Choosing operators to bound an observable: 7 electrons in 7 orbitals of the radical N#C[CH]O

The radical C₂H₂NO (SMILES N#C[CH]O, with its heavy atoms numbered from the left). Bond lengths in Å: N–C2 1.16; C2–C3 1.37; C3–H5 1.08. We keep 7 electrons in 7 localized ROHF/6-31G* orbitals of the doublet, and freeze the other 22. Filled in the mean field: 1 = σ(C2–C3), 2 = σ(C3–H5), 3 = π(N–C2). Half filled: 4 = p(N) − p(C3). Empty: 5 = π*(N–C2–C3), 6 = σ*(C3–H5), 7 = σ*(C2–C3).

Let a_p and b_p remove an up and a down electron from orbital p, and E_pq = a_p†a_q + b_p†b_q. Then H = Σ h_pq E_pq + ½ Σ (pq|rs) (E_pq E_rs − δ_qr E_ps) is defined by these rounded integrals, with h_pq = h_qp and (pq|rs) = (qp|rs) = (rs|pq). Any others are set to zero. That can drop small repulsion integrals, apart from their mean field, which we add to h. With that and the rounding, this H is only a model of the active space. Energies are in millihartree.
h11 = −3718, h22 = −3135, h33 = −2518, h44 = −2615, h55 = −2253, h66 = −2186, h77 = −2496, h12 = −135, h16 = −37, h17 = 78, h26 = −344, h27 = 90, h34 = 256, h35 = 266, h45 = 134, h67 = 59
(11|11) = 759, (11|22) = 406, (11|33) = 394, (11|44) = 461, (11|55) = 455, (11|66) = 408, (11|77) = 697, (22|22) = 711, (22|33) = 229, (22|44) = 427, (22|55) = 283, (22|66) = 651, (22|77) = 444, (33|33) = 507, (33|44) = 305, (33|55) = 489, (33|66) = 226, (33|77) = 387, (44|44) = 453, (44|55) = 349, (44|66) = 414, (44|77) = 471, (55|55) = 508, (55|66) = 277, (55|77) = 455, (66|66) = 651, (66|77) = 444, (77|77) = 698
(12|12) = 13, (13|13) = 25, (14|14) = 44, (15|15) = 26, (16|16) = 17, (17|17) = 149, (24|24) = 33, (26|26) = 157, (27|27) = 23, (34|34) = 54, (35|35) = 122, (37|37) = 13, (45|45) = 73, (46|46) = 21, (47|47) = 27, (57|57) = 32, (67|67) = 23
(11|16) = −12, (11|17) = 11, (11|26) = 99, (11|27) = −35, (11|34) = −76, (11|35) = −103, (11|45) = −31, (22|12) = 20, (22|16) = 28, (22|17) = −84, (22|26) = 16, (22|34) = −67, (22|35) = −21, (22|45) = −97, (33|17) = 68, (33|26) = 32, (33|27) = −20, (33|34) = 56, (33|45) = 79, (44|12) = 11, (44|17) = −68, (44|26) = 92, (44|34) = −53, (44|35) = −11, (44|45) = −69, (55|17) = 66, (55|26) = 50, (55|27) = −20, (55|34) = 27, (55|35) = −21, (55|45) = 55, (66|12) = 13, (66|16) = 21, (66|17) = −89, (66|26) = −10, (66|34) = −65, (66|35) = −20, (66|45) = −93, (77|16) = −10, (77|26) = 113, (77|27) = −25, (77|34) = −72, (77|35) = −96, (77|45) = −49
(12|16) = 13, (12|17) = −13, (12|27) = −11, (12|67) = −12, (13|14) = −27, (13|15) = −19, (13|37) = 12, (13|57) = −26, (14|24) = 19, (14|25) = −11, (14|46) = 14, (14|47) = −25, (14|57) = 28, (15|37) = −17, (15|47) = 10, (15|57) = 21, (16|27) = −10, (16|67) = −16, (17|26) = −38, (17|34) = 22, (17|35) = −47, (17|45) = 59, (17|67) = −10, (24|25) = −17, (24|46) = 23, (24|47) = −14, (24|56) = −12, (25|46) = −12, (26|34) = −20, (26|45) = −31, (26|67) = 11, (27|67) = 18, (34|35) = 52, (34|45) = 50, (35|45) = 24, (37|57) = −14, (46|47) = −11, (46|56) = −11

E₀ is the lowest energy of this finite-basis H for 7 electrons with total spin 1/2. ⟨H⟩ is linear in the moments γ_pq = ⟨E_pq⟩ and Γ(pq|rs) = ⟨E_pq E_rs⟩ − δ_qr γ_ps, the spin-free one- and two-electron reduced density matrices (RDMs). As H is real, we can take the state to be real, with γ_pq = γ_qp and Γ(pq|rs) = Γ(rs|pq) = Γ(qp|sr). Minimizing ⟨H⟩ over all values of the moments that meet a chosen set of necessary conditions is a semidefinite program, and gives a lower bound (the variational 2-RDM method, or bootstrap).

Our operators are the excitations E_pq, the triplet excitations M_pq = √6 b_p†a_q, the singlet pairs S_pq = b_q a_p + b_p a_q, the triplet pairs T_pq = √6 a_q a_p, the hole pairs S† and T†, and c_p = √2 a_p and c†. The square roots only clear fractions. Averaging a state over all directions of its spin leaves γ and Γ unchanged, so we always do so, for trial states too. Then γ and Γ determine the averages of our operators' products. Normal ordering gives
⟨E_pq†E_rs⟩ = δ_pr γ_qs + Γ(qp|rs)
⟨M_pq†M_rs⟩ = 3δ_pr γ_qs − Γ(qp|rs) − 2Γ(qs|rp)
⟨S_pq†S_rs⟩ = Γ(pr|qs) + Γ(ps|qr)
⟨T_pq†T_rs⟩ = Γ(pr|qs) − Γ(ps|qr)

The N-representability conditions that we impose are:
- Sum rules, two for the number of electrons and one for the total spin: Σ γ_pp = 7, Σ_r Γ(pq|rr) = 6γ_pq and Σ Γ(pq|qp) = −12.
- Box bounds: 0 ≤ γ_pp ≤ 2, 0 ≤ Γ(pp|qq) ≤ 4, and any other γ is within ±1 and Γ within ±2.
- ⟨A†A⟩ ≥ 0 for each single operator A above.
- The square O†O has ⟨O†O⟩ ≥ 0 for every real combination O of the operators in a chosen basis, so that their moment matrix ⟨A†B⟩ is positive semidefinite. It has a block for each type of operator, and the constant 1 counts as type E. Complete blocks give the P (S, T), Q (S†, T†) and G (E, M) conditions.

This H is small enough to diagonalize, so we do that first. To make a trial state, we take the main kets of the exact lowest state, and optimize and round their amplitudes. This trial state, which we don't normalize, gives an upper bound. In its kets, pq creates the singlet pair a_p†b_q† + a_q†b_p†, pp creates a_p†b_p†, and a lone p creates a_p†.
ψ = 200|11 22 33 4⟩ − 24|11 22 55 4⟩ + 23|11 22 45 3⟩ − 17|11 33 66 4⟩ + 16|11 22 44 3⟩ + 13|11 22 44 5⟩ − 11|22 33 77 4⟩ + 10|11 22 35 4⟩ + 6|11 22 33 5⟩ + 6|11 33 46 2⟩ + 5|11 22 55 3⟩ + 5|14 22 33 7⟩ − 5|17 22 33 5⟩ − 3|11 33 56 2⟩ − 3|13 22 57 4⟩ + 3|17 26 33 4⟩ + 2|11 26 33 4⟩ − 2|11 26 44 3⟩ − 2|11 33 44 5⟩ − 2|11 33 47 2⟩ − 2|11 45 66 3⟩ + 2|11 55 66 4⟩ + 2|17 22 33 4⟩ + 2|17 22 35 4⟩ + 2|17 22 44 3⟩ − 2|22 33 55 4⟩ + 2|22 55 77 4⟩ − 2|25 33 44 1⟩ + |16 27 33 4⟩ − |17 22 55 3⟩ − |22 45 77 3⟩
Its energy is U ≈ −13146.243, and its correlation energy, counted from its first ket, is 61. The orbitals hold 1.99, 1.98, 1.94, 1.01, 0.06, 0.02 and 0.01 electrons, each rounded separately. By the gap we mean U minus the lower bound, and by a gain or loss a rise or fall of the lower bound. We also solve with complete blocks beforehand, and use that bound and E₀ to judge our progress and decide when to stop.

We want to bound X = γ77 in the lowest state with this number and spin. It is the number of electrons in orbital 7, and is 0.011 in ψ. That lowest state has ⟨H⟩ ≤ U, so we add that to the conditions, and find the least and the greatest X that they allow. We start from 67 operators, add 21 by a greedy search for the energy's bound, and drop 19 that add little to it. That gives this basis:
Block E: 1, E11, E12, E16, E17, E22, E26, E27, E33, E34, E35, E45, E53, E54, E55, E62, E66, E71, E77
Block M: M11, M16, M17, M21, M22, M26, M27, M33, M34, M35, M44, M45, M53, M54, M55, M62, M66, M71, M76, M77
Block S: S11, S16, S17, S22, S26, S27, S33, S35, S44, S55, S66, S67, S77
Block S†: S11†, S12†, S17†, S22†, S26†, S33†, S34†, S35†, S44†, S45†, S55†, S66†, S77†
Block T: T12, T17, T35, T45

We first find the interval that complete blocks allow, so that we can stop if ours gets nearly as narrow. At each step we look for single operators or groups of up to three that would rule out the solution at either end, and shortlist them by cheap estimates that use ψ. We try each candidate by solving for both ends again, and keep the one that narrows the interval most per operator. Those that we show or work through are picked afterwards: the winner, the best for each end and for the energy, and a sample that favours the better ones. We give each with the lowest eigenvalue that its block would have at each end's solution, and with what it would gain for the energy's own lower bound. The ends are rounded outwards, and their rises and falls follow from the rounded ends. Choices are made before rounding, and ties or very near ties are broken arbitrarily. Gains, losses and computed bounds follow from the rounded gaps, so a very small gain or loss shows as zero. Moments, matrix entries, weights and other diagnostics are each rounded from unrounded values, so they can disagree in the last digits, or show as zero when small. Numbers are computed in floating point unless they are called proved. Proved bounds are also rounded outwards, and the proof rounds U up. By the minimizer we mean the optimal moments, taken near their analytic centre if they aren't unique.

Step 1. Now 0.000 ≤ X ≤ 0.236, and the gap is 107.6. We try 22 candidates, and show 6.
The solution with the greatest X has Γ(55|67) = 0.92 (0.00 in ψ; coefficient 0 in ⟨H⟩), γ55 = 0.14, γ66 = 0.05, Γ(55|55) = 0.10 and Γ(67|76) = −0.04. For O = E76 − 0.9 E55,
⟨O†O⟩ = [γ66 + Γ(67|76)] + 0.81[γ55 + Γ(55|55)] − 1.8Γ(55|67) = 0.01 + 0.19 − 1.66 = −1.46, against 0.09 in ψ.
add | eigenvalue at the least X | at the greatest | rise of the least X | fall of the greatest | gain for the energy
E21 | −0.00028 | −0.071 | 0.000 | 0.007 | 2.0
E43 | −0.39 | −0.29 | 0.000 | 0.034 | 21.3
E67 | −1.2 | −1.1 | 0.000 | 0.035 | 22.4
E76 | −1.2 | −1.2 | 0.000 | 0.041 | 24.5
M43 | −0.00035 | −0.049 | 0.000 | 0.002 | 1.3
S16† | −0.13 | −0.031 | 0.000 | 0.003 | 0.9
We keep E76, which moves an electron from σ*(C3–H5) to σ*(C2–C3).

Step 2. Now 0.000 ≤ X ≤ 0.195, and the gap is 83.1. We try 22 candidates, and show 5.
The solution with the greatest X has Γ(26|34) = 0.48 (0.02 in ψ; coefficient −40 in ⟨H⟩, counting every term with this moment), Γ(17|34) = −0.37 (−0.02 in ψ; coefficient 44 in ⟨H⟩), γ33 = 1.82, γ66 = 0.04, γ77 = 0.19, Γ(17|62) = −0.02, Γ(17|71) = −0.10, Γ(26|62) = 0.01 and Γ(34|43) = −0.67. For O = E26 − 0.6 E17 − 0.5 E43,
⟨O†O⟩ = [γ66 + Γ(26|62)] + 0.36[γ77 + Γ(17|71)] + 0.25[γ33 + Γ(34|43)] − 1.2Γ(17|62) − Γ(26|34) + 0.6Γ(17|34) = 0.05 + 0.03 + 0.29 + 0.02 − 0.48 − 0.22 = −0.31, against 0.24 in ψ.
add | at the least | at the greatest | rise | fall | energy
E21 | −0.0011 | −0.095 | 0.000 | 0.004 | 1.7
E43 | −0.37 | −0.29 | 0.000 | 0.035 | 21.2
M43 | −0.00022 | −0.047 | 0.000 | 0.001 | 1.2
S34 | −0.27 | −0.30 | 0.000 | 0.007 | 3.5
S16† | −0.12 | −0.055 | 0.000 | 0.002 | 0.7
We keep E43, which moves an electron from π(N–C2) to p(N) − p(C3).

Step 3. Now 0.000 ≤ X ≤ 0.160, and the gap is 61.9. We try 20 candidates, and show 5.
The solution with the greatest X has Γ(46|56) = 0.83 (0.00 in ψ; coefficient −22 in ⟨H⟩), Γ(44|55) = 0.12, Γ(45|54) = 0.00 and Γ(66|66) = 0.04. For O = S45 − S66,
⟨O†O⟩ = [Γ(44|55) + Γ(45|54)] + 2Γ(66|66) − 4Γ(46|56) = 0.12 + 0.08 − 3.32 = −3.12, against 0.08 in ψ.
add | at the least | at the greatest | rise | fall | energy
E56, E64 | −0.41 | −0.48 | 0.000 | 0.012 | 6.9
E67 | −0.019 | −0.031 | 0.000 | 0.004 | 1.4
M12 | −0.45 | −0.31 | 0.000 | 0.008 | 4.9
S34 | −0.14 | −0.17 | 0.000 | 0.005 | 2.2
S45 | −1.5 | −1.6 | 0.000 | 0.021 | 11.9
We keep S45, which takes a singlet pair from p(N) − p(C3) and π*(N–C2–C3).

Step 4. Now 0.0000 ≤ X ≤ 0.1385, and the gap is 50.0. We try 22 candidates, and show 8.
The solution with the greatest X has Γ(14|52) = 0.179 (0.00 in ψ; coefficient −22 in ⟨H⟩), γ22 = 1.94, γ55 = 0.11, Γ(11|22) = 3.77, Γ(12|21) = −1.88, Γ(12|54) = −0.04, Γ(44|55) = 0.13 and Γ(45|54) = −0.01. For O = M45 + 0.9 M12,
⟨O†O⟩ = [3γ55 − 2Γ(44|55) − Γ(45|54)] + 0.81[3γ22 − 2Γ(11|22) − Γ(12|21)] − 1.8[Γ(12|54) + 2Γ(14|52)] = 0.08 + 0.13 − 0.57 = −0.36, against 0.088 in ψ.
add | at the least | at the greatest | rise | fall | energy
E21 | −0.045 | −0.12 | 0.0000 | 0.0064 | 2.5
E67 | −0.038 | −0.023 | 0.0000 | 0.0029 | 1.0
M12 | −0.45 | −0.35 | 0.0000 | 0.0105 | 6.3
M67 | −0.39 | −0.12 | 0.0000 | 0.0044 | 2.9
M72 | 0 | −0.048 | 0.0000 | 0.0020 | 0.6
S14†, S24†, S47† | −0.20 | −0.22 | 0.0000 | 0.0114 | 4.5
S27† | 0.0009 | −0.15 | 0.0000 | 0.0075 | 2.2
T12†, T35†, T45† | −0.59 | −0.32 | 0.0000 | 0.0029 | 4.0
We keep M12, which moves an electron from σ(C3–H5) to σ(C2–C3) and flips its spin.

Step 5. Now 0.0000 ≤ X ≤ 0.1280, and the gap is 43.7. We try 21 candidates, and show 8.
The solution with the greatest X has Γ(14|25) = 0.50 (0.02 in ψ; coefficient −22 in ⟨H⟩) and Γ(15|24) = −0.37 (−0.01 in ψ; coefficient 0 in ⟨H⟩). For A = T45, B = T17, C = T12 and D = T34,
⟨A†A⟩ = Γ(44|55) − Γ(45|54) = 0.142
⟨A†B⟩ = Γ(14|75) − Γ(15|74) = −0.032, ⟨B†B⟩ = Γ(11|77) − Γ(17|71) = 0.13
⟨A†C⟩ = Γ(14|25) − Γ(15|24) = 0.865, ⟨B†C⟩ = Γ(11|27) − Γ(12|71) = 0.03, ⟨C†C⟩ = Γ(11|22) − Γ(12|21) = 5.67
⟨A†D⟩ = Γ(34|45) − Γ(35|44) = −0.256, ⟨B†D⟩ = Γ(13|74) − Γ(14|73) = 0, ⟨C†D⟩ = Γ(13|24) − Γ(14|23) = 0, ⟨D†D⟩ = Γ(33|44) − Γ(34|43) = 2.56
So O = A + 0.2B − 0.15C + 0.1D has ⟨O†O⟩ = −0.025, against 0.18 in ψ.
add | at the least | at the greatest | rise | fall | energy
E21 | −0.019 | −0.089 | 0.0000 | 0.0041 | 1.0
E25, E41 | −0.17 | −0.17 | 0.0000 | 0.0050 | 3.9
E67 | −0.036 | −0.015 | 0.0000 | 0.0026 | 1.1
M43 | −0.023 | −0.070 | 0.0000 | 0.0009 | 0.8
M67 | −0.26 | −0.046 | 0.0000 | 0.0024 | 1.5
S27† | 0.0007 | −0.089 | 0.0000 | 0.0043 | 0.9
T34 | −0.021 | −0.038 | 0.0000 | 0.0000 | 0.0
T12†, T45† | −0.25 | −0.18 | 0.0000 | 0.0036 | 3.8
We keep S27†, which puts a singlet pair into σ(C3–H5) and σ*(C2–C3).

Step 6. Now 0.0000 ≤ X ≤ 0.1237, and the gap is 42.8. We try 21 candidates, and show 7.
The solution with the greatest X has Γ(27|72) = −0.10 (−0.01 in ψ; coefficient 23 in ⟨H⟩) and Γ(16|72) = −0.015 (0.000 in ψ; coefficient −20 in ⟨H⟩). For A = E16, B = E27, C = E61 and D = E62,
⟨A†A⟩ = γ66 + Γ(16|61) = 0.0136
⟨A†B⟩ = Γ(16|72) = −0.0149, ⟨B†B⟩ = γ77 + Γ(27|72) = 0.0263
⟨A†C⟩ = Γ(16|16) = −0.095, ⟨B†C⟩ = Γ(16|27) = 0.011, ⟨C†C⟩ = γ11 + Γ(16|61) = 1.90
⟨A†D⟩ = Γ(16|26) = 0.064, ⟨B†D⟩ = Γ(26|27) = 0.010, ⟨C†D⟩ = γ12 + Γ(16|62) = 0.01, ⟨D†D⟩ = γ22 + Γ(26|62) = 1.96
So O = A + 0.5B + 0.05C − 0.04D has ⟨O†O⟩ = −0.0013, against 0.0077 in ψ.
add | at the least | at the greatest | rise | fall | energy
E25, E41 | −0.17 | −0.17 | 0.0000 | 0.0051 | 3.9
E61 | −0.0028 | −0.0089 | 0.0000 | 0.0006 | 0.4
M67 | −0.26 | −0.059 | 0.0000 | 0.0022 | 1.6
S34 | −0.033 | −0.11 | 0.0000 | 0.0029 | 1.1
S16† | −0.052 | −0.11 | 0.0000 | 0.0040 | 1.4
S67† | 0.0007 | −0.017 | 0.0000 | 0.0005 | 0.1
T12†, T45† | −0.25 | −0.18 | 0.0000 | 0.0036 | 3.7
We keep S16†, which puts a singlet pair into σ(C2–C3) and σ*(C3–H5).

Step 7. Now 0.0000 ≤ X ≤ 0.1197, and the gap is 41.4. We try 20 candidates, and show 11.
The solution with the greatest X has Γ(26|26) = −0.22 (−0.17 in ψ; coefficient 157 in ⟨H⟩) and Γ(16|26) = 0.07 (0.00 in ψ; coefficient 0 in ⟨H⟩). For A = S66, B = S22, C = S12 and D = S11,
⟨A†A⟩ = 2Γ(66|66) = 0.0593
⟨A†B⟩ = 2Γ(26|26) = −0.430, ⟨B†B⟩ = 2Γ(22|22) = 3.91
⟨A†C⟩ = 2Γ(16|26) = 0.133, ⟨B†C⟩ = 2Γ(12|22) = 0.02, ⟨C†C⟩ = Γ(11|22) + Γ(12|21) = 1.91
⟨A†D⟩ = 2Γ(16|16) = −0.155, ⟨B†D⟩ = 2Γ(12|12) = 0.03, ⟨C†D⟩ = 2Γ(11|12) = 0.00, ⟨D†D⟩ = 2Γ(11|11) = 3.79
So O = A + 0.1B − 0.07C + 0.04D has ⟨O†O⟩ = −0.0032, against 0.018 in ψ.
add | at the least | at the greatest | rise | fall | energy
E15, E42 | −0.16 | −0.10 | 0.0000 | 0.0012 | 2.9
E25, E41 | −0.17 | −0.17 | 0.0000 | 0.0053 | 4.0
E67 | −0.035 | −0.014 | 0.0000 | 0.0021 | 0.7
E72 | 0 | −0.010 | 0.0000 | 0.0010 | 0.4
M43 | −0.018 | −0.060 | 0.0000 | 0.0007 | 0.8
S12 | −0.0020 | −0.023 | 0.0000 | 0.0011 | 0.2
S13, S14, S57 | 0 | −0.11 | 0.0000 | 0.0030 | 0.9
S13, S57 | 0 | −0.089 | 0.0000 | 0.0014 | 0.3
S34 | −0.021 | −0.10 | 0.0000 | 0.0028 | 1.0
T34 | −0.020 | −0.036 | 0.0000 | 0.0000 | 0.0
T12†, T45† | −0.24 | −0.18 | 0.0000 | 0.0034 | 3.6
We keep S34, which takes a singlet pair from π(N–C2) and p(N) − p(C3).

Step 8. Now 0.0000 ≤ X ≤ 0.1169, and the gap is 40.4. We try 21 candidates, and show 8.
The solution with the greatest X has γ33 = 1.88 (1.94 in ψ) and Γ(33|34) = −0.15 (−0.08 in ψ; coefficient 112 in ⟨H⟩). For A = M33, B = M43 and C = M44,
⟨A†A⟩ = 3γ33 − 3Γ(33|33) = 0.063
⟨A†B⟩ = −3Γ(33|34) = 0.461, ⟨B†B⟩ = 3γ33 − 2Γ(33|44) − Γ(34|43) = 2.90
⟨A†C⟩ = −Γ(33|44) − 2Γ(34|43) = −0.16, ⟨B†C⟩ = 3γ34 − 3Γ(34|44) = −0.11, ⟨C†C⟩ = 3γ44 − 3Γ(44|44) = 2.78
So O = A − 0.16B + 0.05C has ⟨O†O⟩ = −0.018, against 0.086 in ψ.
add | at the least | at the greatest | rise | fall | energy
E15, E42 | −0.15 | −0.092 | 0.0000 | 0.0012 | 2.8
E21 | −0.014 | −0.086 | 0.0000 | 0.0014 | 0.4
E25, E41 | −0.16 | −0.18 | 0.0000 | 0.0058 | 4.3
E46, E47 | −0.18 | −0.10 | 0.0000 | 0.0015 | 1.1
E67 | −0.027 | −0.026 | 0.0000 | 0.0025 | 0.9
E72 | 0 | −0.011 | 0.0000 | 0.0012 | 0.4
M43 | −0.015 | −0.059 | 0.0000 | 0.0007 | 0.6
M67 | −0.28 | −0.045 | 0.0000 | 0.0018 | 1.4
We keep E25 and E41.

Step 9. Now 0.0000 ≤ X ≤ 0.1111, and the gap is 36.1. We try 27 candidates, and show 11.
The solution with the greatest X has Γ(13|25) = 0.106 (0.00 in ψ; coefficient 0 in ⟨H⟩), γ11 = 1.93, γ55 = 0.09, Γ(13|31) = −1.85 and Γ(25|52) = −0.05. For O = E25 − 0.9 E31,
⟨O†O⟩ = [γ55 + Γ(25|52)] + 0.81[γ11 + Γ(13|31)] − 1.8Γ(13|25) = 0.040 + 0.065 − 0.191 = −0.086, against 0.050 in ψ.
add | at the least | at the greatest | rise | fall | energy
E21 | −0.0074 | −0.071 | 0.0000 | 0.0013 | 0.3
E31 | −0.072 | −0.048 | 0.0000 | 0.0001 | 0.0
E42 | −0.0049 | −0.0027 | 0.0000 | 0.0002 | 0.1
E46, E47, E57 | −0.25 | −0.18 | 0.0000 | 0.0044 | 1.9
E67 | −0.032 | −0.034 | 0.0000 | 0.0024 | 0.7
E74 | 0 | −0.013 | 0.0000 | 0.0003 | 0.0
M61 | −0.0039 | −0.019 | 0.0000 | 0.0009 | 0.3
M67 | −0.30 | −0.059 | 0.0000 | 0.0016 | 1.2
M72 | −0.000003 | −0.049 | 0.0000 | 0.0016 | 0.4
S12 | −0.0019 | −0.017 | 0.0000 | 0.0009 | 0.2
S14†, S47† | 0 | −0.064 | 0.0000 | 0.0025 | 0.5
We keep E67, which moves an electron from σ*(C2–C3) to σ*(C3–H5).

Step 10. Now 0.0000 ≤ X ≤ 0.1087, and the gap is 35.4. We try 27 candidates, and show 7.
The solution with the least X has Γ(46|74) = 0.19 (0.00 in ψ; coefficient −22 in ⟨H⟩), γ66 = 0.03, γ67 = 0, γ77 = 0, Γ(46|64) = −0.03 and Γ(47|74) = 0. For O = E46 − E47,
⟨O†O⟩ = [γ66 + Γ(46|64)] + [γ77 + Γ(47|74)] − 2[γ67 + Γ(46|74)] = 0.00 + 0.00 − 0.38 = −0.38, against 0.019 in ψ.
add | at the least | at the greatest | rise | fall | energy
E13, E14, E75 | −0.011 | −0.12 | 0.0000 | 0.0070 | 1.6
E21 | −0.0072 | −0.077 | 0.0000 | 0.0027 | 0.9
E46, E47 | −0.19 | −0.15 | 0.0000 | 0.0036 | 1.6
E61 | −0.0013 | −0.0070 | 0.0000 | 0.0006 | 0.3
M61 | −0.0036 | −0.017 | 0.0000 | 0.0008 | 0.3
M67 | −0.30 | −0.059 | 0.0000 | 0.0007 | 0.9
S12 | −0.0024 | −0.018 | 0.0000 | 0.0009 | 0.2
We keep E21, which moves an electron from σ(C2–C3) to σ(C3–H5).

Step 11. Now 0.0000 ≤ X ≤ 0.1060, and the gap is 34.5. We try 27 candidates, and show 6.
The solution with the greatest X has Γ(13|57) = 0.114 (0.02 in ψ; coefficient −52 in ⟨H⟩), Γ(57|75) = −0.08 (0.00 in ψ; coefficient 32 in ⟨H⟩), γ11 = 1.93, γ77 = 0.11 and Γ(13|31) = −1.87. For O = E57 − 0.9 E31,
⟨O†O⟩ = [γ77 + Γ(57|75)] + 0.81[γ11 + Γ(13|31)] − 1.8Γ(13|57) = 0.030 + 0.049 − 0.205 = −0.126, against 0.034 in ψ.
add | at the least | at the greatest | rise | fall | energy
E13 | −0.0035 | −0.0062 | 0.0000 | 0.0001 | 0.0
E24 | −0.0014 | −0.0040 | 0.0000 | 0.0000 | 0.0
E31, E57 | −0.072 | −0.11 | 0.0000 | 0.0037 | 1.6
M67 | −0.31 | −0.10 | 0.0000 | 0.0008 | 0.8
S12 | −0.0026 | −0.0086 | 0.0000 | 0.0004 | 0.1
S14, S46, S47 | −0.19 | −0.12 | 0.0000 | 0.0037 | 1.4
We keep E31 and E57.

Step 12. Now 0.0000 ≤ X ≤ 0.1023, and the gap is 32.9. We try 27 candidates, and show 8.
The solution with the least X has Γ(46|74) = 0.18 (0.00 in ψ; coefficient −22 in ⟨H⟩), γ66 = 0.03, γ67 = 0, γ77 = 0, Γ(44|66) = 0.03, Γ(44|67) = 0, Γ(44|77) = 0, Γ(46|64) = −0.03 and Γ(47|74) = 0. For O = M47 + 0.8 M46,
⟨O†O⟩ = [3γ77 − 2Γ(44|77) − Γ(47|74)] + 0.64[3γ66 − 2Γ(44|66) − Γ(46|64)] + 1.6[3γ67 − 2Γ(44|67) − Γ(46|74)] = 0.00 + 0.04 − 0.29 = −0.25, against 0.032 in ψ.
add | at the least | at the greatest | rise | fall | energy
E14 | −0.0057 | −0.042 | 0.0000 | 0.0017 | 0.3
E36 | −0.024 | −0.065 | 0.0000 | 0.0000 | 0.0
E46 | −0.15 | −0.049 | 0.0000 | 0.0007 | 0.4
M46, M47 | −0.16 | 0 | 0.0000 | 0.0000 | 0.1
M61 | −0.0034 | −0.012 | 0.0000 | 0.0005 | 0.3
M67 | −0.30 | −0.10 | 0.0000 | 0.0005 | 0.9
S12 | −0.0028 | −0.0088 | 0.0000 | 0.0004 | 0.1
S67† | 0 | −0.0080 | 0.0000 | 0.0003 | 0.1
We keep E14, which moves an electron from p(N) − p(C3) to σ(C2–C3).

Step 13. Now 0.0000 ≤ X ≤ 0.1006, and the gap is 32.6. We try 27 candidates, and show 9.
The solution with the greatest X has Γ(14|25) = 0.198 (0.02 in ψ; coefficient −22 in ⟨H⟩), γ44 = 0.990 (1.008 in ψ), γ22 = 1.96, Γ(14|41) = −0.981 and Γ(25|52) = −0.04. For O = E14 − 0.1 E52,
⟨O†O⟩ = [γ44 + Γ(14|41)] + 0.01[γ22 + Γ(25|52)] − 0.2Γ(14|25) = 0.0090 + 0.0192 − 0.0396 = −0.0114, against 0.022 in ψ.
add | at the least | at the greatest | rise | fall | energy
E15 | −0.0059 | −0.032 | 0.0000 | 0.0012 | 0.2
E46, E47 | −0.24 | −0.12 | 0.0000 | 0.0040 | 1.7
E52 | −0.014 | −0.016 | 0.0000 | 0.0012 | 0.6
E74 | 0 | −0.040 | 0.0000 | 0.0013 | 0.1
M67 | −0.32 | −0.13 | 0.0000 | 0.0006 | 0.9
M72 | −0.000077 | −0.023 | 0.0000 | 0.0007 | 0.2
S13, S57 | 0 | −0.053 | 0.0000 | 0.0021 | 0.4
S13†, S14†, S57† | −0.0065 | −0.12 | 0.0000 | 0.0053 | 1.2
S67† | 0 | −0.010 | 0.0000 | 0.0004 | 0.2
We keep E46 and E47.

Step 14. Now 0.0000 ≤ X ≤ 0.0966, and the gap is 30.9. We try 29 candidates, and show 10.
The solution with the greatest X has Γ(14|42) = −0.06 (0.00 in ψ; coefficient 38 in ⟨H⟩), Γ(24|47) = 0.14 (0.01 in ψ; coefficient −28 in ⟨H⟩), Γ(14|47) = 0.16 (0.04 in ψ; coefficient −50 in ⟨H⟩), γ44 = 0.99, Γ(14|41) = −0.99, Γ(24|42) = −0.99 and Γ(47|74) = −0.07. For O = E14 + E24 − 0.3 E74,
⟨O†O⟩ = [γ44 + Γ(14|41)] + [γ44 + Γ(24|42)] + 0.09[γ44 + Γ(47|74)] + 2Γ(14|42) − 0.6Γ(14|47) − 0.6Γ(24|47) = 0.00 + 0.00 + 0.08 − 0.12 − 0.10 − 0.08 = −0.22, against 0.077 in ψ.
add | at the least | at the greatest | rise | fall | energy
E13 | −0.014 | −0.0083 | 0.0000 | 0.0003 | 0.3
E15 | −0.0065 | −0.042 | 0.0000 | 0.0021 | 0.2
E24 | −0.055 | −0.067 | 0.0000 | 0.0022 | 1.0
E24, E74 | −0.055 | −0.11 | 0.0000 | 0.0073 | 2.6
E36 | −0.017 | −0.050 | 0.0000 | 0.0002 | 0.0
E42 | −0.017 | −0.049 | 0.0000 | 0.0035 | 1.6
E52 | −0.013 | −0.030 | 0.0000 | 0.0022 | 0.8
S12 | −0.0015 | −0.011 | 0.0000 | 0.0004 | 0.1
S13†, S14†, S57† | −0.0077 | −0.13 | 0.0000 | 0.0056 | 1.2
T12†, T45† | −0.038 | −0.0086 | 0.0000 | 0.0001 | 0.0
We keep E24 and E74.

Step 15. Now 0.0000 ≤ X ≤ 0.0893, and the gap is 28.26. We try 29 candidates, and show 9.
The solution with the least X has Γ(24|56) = 0.018 (0.004 in ψ; coefficient −24 in ⟨H⟩), Γ(24|42) = −1.011 (−0.998 in ψ; coefficient 33 in ⟨H⟩), Γ(56|65) = −0.028 (0.000 in ψ; coefficient 0 in ⟨H⟩), γ44 = 1.012 and γ55 = 0.057. For O = E24 − 0.5 E65,
⟨O†O⟩ = [γ44 + Γ(24|42)] + 0.25[γ55 + Γ(56|65)] − Γ(24|56) = 0.0010 + 0.0073 − 0.0180 = −0.0097, against 0.020 in ψ.
add | at the least | at the greatest | rise | fall | energy
E15 | −0.0037 | −0.058 | 0.0000 | 0.0029 | 0.29
E32 | −0.0041 | −0.018 | 0.0000 | 0.0005 | 0.15
E37 | −0.0062 | −0.065 | 0.0000 | 0.0009 | 0.14
E42 | −0.019 | −0.040 | 0.0001 | 0.0040 | 1.93
E52 | −0.016 | −0.021 | 0.0001 | 0.0021 | 1.07
E64 | −0.018 | −0.034 | 0.0001 | 0.0034 | 1.93
E65 | −0.0090 | −0.013 | 0.0000 | 0.0004 | 0.14
S12 | −0.00067 | −0.011 | 0.0000 | 0.0003 | 0.09
S14, S47, S57 | −0.00023 | −0.089 | 0.0000 | 0.0026 | 0.35
We keep E42, which moves an electron from σ(C3–H5) to p(N) − p(C3).

Step 16. Now 0.0001 ≤ X ≤ 0.0853, and the gap is 26.33. We try 28 candidates, and show 8.
The solution with the greatest X has Γ(24|65) = 0.030 (0.000 in ψ; coefficient −24 in ⟨H⟩), Γ(25|64) = −0.029 (0.000 in ψ; coefficient −24 in ⟨H⟩), Γ(45|54) = 0.026 (−0.007 in ψ; coefficient 73 in ⟨H⟩), Γ(22|66) = 0.001, Γ(26|62) = 0.001 and Γ(44|55) = 0.07. For O = T26 − 0.7 T45,
⟨O†O⟩ = [Γ(22|66) − Γ(26|62)] + 0.49[Γ(44|55) − Γ(45|54)] − 1.4[Γ(24|65) − Γ(25|64)] = 0.000 + 0.022 − 0.083 = −0.061, against 0.033 in ψ.
add | at the least | at the greatest | rise | fall | energy
E15 | −0.025 | −0.067 | 0.0000 | 0.0034 | 0.48
E37 | −0.016 | −0.068 | 0.0000 | 0.0010 | 0.11
E52, E64 | −0.026 | −0.042 | 0.0002 | 0.0040 | 2.73
E64 | −0.015 | −0.030 | 0.0000 | 0.0028 | 1.89
M15, M73, M74 | 0 | −0.078 | 0.0000 | 0.0019 | 0.25
S13, S14, S57 | 0 | −0.084 | 0.0000 | 0.0037 | 0.83
S14, S47, S57 | −0.00013 | −0.092 | 0.0000 | 0.0029 | 0.32
T26 | −0.020 | −0.064 | 0.0000 | 0.0035 | 1.56
We keep T26, which takes a triplet pair from σ(C3–H5) and σ*(C3–H5).

Step 17. Now 0.0001 ≤ X ≤ 0.0818, and the gap is 24.77. We try 27 candidates, and show 9.
The solution with the greatest X has Γ(17|45) = −0.15 (−0.05 in ψ; coefficient 118 in ⟨H⟩) and Γ(15|47) = −0.07 (0.02 in ψ; coefficient 20 in ⟨H⟩). For A = S57, B = S14 and C = S13,
⟨A†A⟩ = Γ(55|77) + Γ(57|75) = 0.00
⟨A†B⟩ = Γ(15|47) + Γ(17|45) = −0.22, ⟨B†B⟩ = Γ(11|44) + Γ(14|41) = 0.96
⟨A†C⟩ = Γ(15|37) + Γ(17|35) = 0.29, ⟨B†C⟩ = Γ(11|34) + Γ(13|41) = −0.07, ⟨C†C⟩ = Γ(11|33) + Γ(13|31) = 1.85
So O = A + 0.2B − 0.1C has ⟨O†O⟩ = −0.086, against 0.041 in ψ.
add | at the least | at the greatest | rise | fall | energy
E15 | −0.024 | −0.054 | 0.0000 | 0.0029 | 0.38
E37 | −0.064 | −0.054 | 0.0000 | 0.0008 | 0.07
E52 | −0.012 | −0.011 | 0.0001 | 0.0008 | 0.58
E64 | −0.012 | −0.021 | 0.0000 | 0.0021 | 1.20
M43 | −0.020 | −0.037 | 0.0000 | 0.0009 | 0.36
S12 | −0.0039 | −0.0077 | 0.0000 | 0.0002 | 0.09
S13, S14, S57 | 0 | −0.084 | 0.0000 | 0.0038 | 0.78
S13†, S24†, S56† | −0.022 | −0.0072 | 0.0000 | 0.0000 | 0.00
S67† | −0.00010 | −0.0063 | 0.0000 | 0.0002 | 0.09
We keep E15, which moves an electron from π*(N–C2–C3) to σ(C2–C3).

We have added 21 operators. We stop here to keep the program small. A greedy search for the energy's bound, in which we allow larger groups, would have added E13, E14, E21, E24, E25, E41, E42, E43, E46, E47, E52, E56, E64, E74, E75, E76, M12, M43, M67, S34 and S45 instead.
basis | least X | greatest X | energy's gap
chosen for X | 0.000 | 0.079 | 24.39
chosen for the energy | 0.000 | 0.078 | 22.96
complete | 0.000 | 0.058 | 16.93

For a proof, we bound H + fX from below with our basis, where 1/|f| is about the multiplier of the energy condition at each end. The certificates, rounded to rational numbers and verified in exact arithmetic, prove that in every state with this number and spin:
⟨H⟩ + 14000X ≥ −13143.6, so ⟨H⟩ ≤ −13146.2 gives X ≥ 0.000.
⟨H⟩ − 550X ≥ −13189.7, so ⟨H⟩ ≤ −13146.2 gives X ≤ 0.080.
So we have proved 0.000 ≤ X ≤ 0.080 in the lowest state of this H with this number and spin. The exact state from our earlier diagonalization has X ≈ 0.012.